Closed-walk bounds for the Γ-matrix Kitaev model on the simplex-decorated CdSO₄ net, K = (1, 1, 1, 1, 1)

Spins 3/2, each with five anticommuting Hermitian matrices Γ that square to 1, sit on the infinite CdSO₄ net with every site replaced by a fully connected group of sites, one for each of its bonds. Its 3D cell has eight sites (A1 to A4, B1 to B4), and A2(1,0,0) is A2 shifted by (1,0,0) cells. Each cell's 16 bonds form five symmetry classes:
class 1, K₁ = 1: A1–B1, A1–B2, A2–B1, A2–B2, A3–B3, A3–B4, A4–B3, A4–B4 (making squares)
class 2, K₂ = 1: A1–A2, A3–A4 (making dimers)
class 3, K₃ = 1: B1–B2, B3–B4 (making dimers)
class 4, K₄ = 1: A1–A2(1,0,0), A3–A4(0,−1,0) (making dimers)
class 5, K₅ = 1: B1–B3, B2–B4(0,0,1) (making dimers)
A site uses a different Γ for each of its bonds in H = Σ K ΓᵢΓⱼ. Bound the ground-state energy per site, e, without assuming a flux sector.

Bounds are rounded outwards (lower ones down, upper ones up). Gaps come from the printed bounds.

Kitaev's mapping turns H into free Majorana fermions with conserved bond signs uᵢⱼ = −uⱼᵢ = ±1. For the best signs, e = −⟨|ε|⟩/2, averaged over the eigenvalues ε of Mᵢⱼ = iKuᵢⱼ. Row sums show |ε| ≤ 4. The moments μₙ = ⟨εⁿ⟩ count closed walks, and odd loops cancel against their reverses. Let w₁, w₂ be the mean product of iu around these loops, from −1 (π flux) to 1:
w₁: A1–A2–B2–B1, four squares a cell
w₂: A1–B1–A2–B2, two squares a cell
With ΣK² = 4 at A1 and 4 at B1,
  μ₂ = 4
  μ₄ = 28 + 4w₁ + 2w₂
  μ₆ = 226 + 60w₁ + 30w₂
  μ₈ = 1954 + 712w₁ + 356w₂

Cauchy–Schwarz gives e ≥ −√μ₂/2 ≥ −1.0000. An even polynomial that touches t = |ε| from above at 3/2 and 5/2 uses more:
  17775 + 15244t² − 1328t⁴ + 64t⁶ − 30720t = (2t − 3)²(2t − 5)²(79 + 32t + 4t²) ≥ 0.
Averaging gives 30720⟨|ε|⟩ ≤ 56031 − 1472w₁ − 736w₂, which is at most 58239, at w₁ = −1 and w₂ = −1. So e ≥ −19413/20480 > −0.9480.

For a trial sector, take u = 1 along each bond as listed, but −1 on A1–B1, A3–B3, A1–A2(1,0,0) and A3–A4(0,−1,0), repeated in every cell. Then w₁ = −1 and w₂ = −1, and this sector has μ₄ = 22 and μ₆ = 136. Hölder's inequality gives e ≤ −√(μ₂³/μ₄)/2 ≤ −0.8528, and polynomials under |ε| of degree 8, 12, 16 and 32 give −0.9162, −0.9332, −0.9380 and −0.9399. An uncertified band sum is −0.9400.

Any even polynomial above |ε| on [0, 4] bounds e from below once every loop is given its worst flux. A linear program picks one of each degree, and Sturm's theorem checks it. An entry keeps the bound of an earlier polynomial, of the same or a lower degree, where that is higher. The last two columns describe the uncertified optimum, and like the gap they use the loop relations.
degree | loop types | e ≥ | with loop relations | relative gap to −0.9399 | touches at t | w₁, w₂
2 | 0 | −1.0000 | −1.0000 | 6.4% | 2.0 | –
4 | 2 | −0.9780 | −0.9780 | 4.1% | 1.9, 4.0 | −1, −1
6 | 2 | −0.9462 | −0.9462 | 0.67% | 1.2, 2.5 | −1, −1
8 | 2 | −0.9447 | −0.9447 | 0.51% | 1.2, 2.5, 4.0 | −1, −1
10 | 9 | −0.9410 | −0.9410 | 0.12% | 1.0, 2.0, 2.6 | −1, −1
12 | 10 | −0.9408 | −0.9408 | 0.096% | 1.0, 2.0, 2.6, 4.0 | −1, −1
14 | 42 | −0.9408 | −0.9402 | 0.032% | 0.9, 1.7, 2.3, 2.7 | −1, −1
16 | 213 | −0.9408 | −0.9402 | 0.032% | 0.9, 1.6, 2.3, 2.7, 4.0 | −1, −1
The 4592 loop relations at degree 16 are among the linear inequalities that follow when two loops' signs fix that of a third.

The best lower bound is the table's entry for degree 14 with loop relations, from a separate polynomial that isn't printed. So −0.9402 ≤ e ≤ −0.9399. At degree 16 with the loop relations, w₁ ≥ −0.98 would force e ≥ −0.9395, so over 99% of those squares have π flux; and w₂ ≥ −0.98 would force e ≥ −0.9395, so over 99% of those squares have π flux.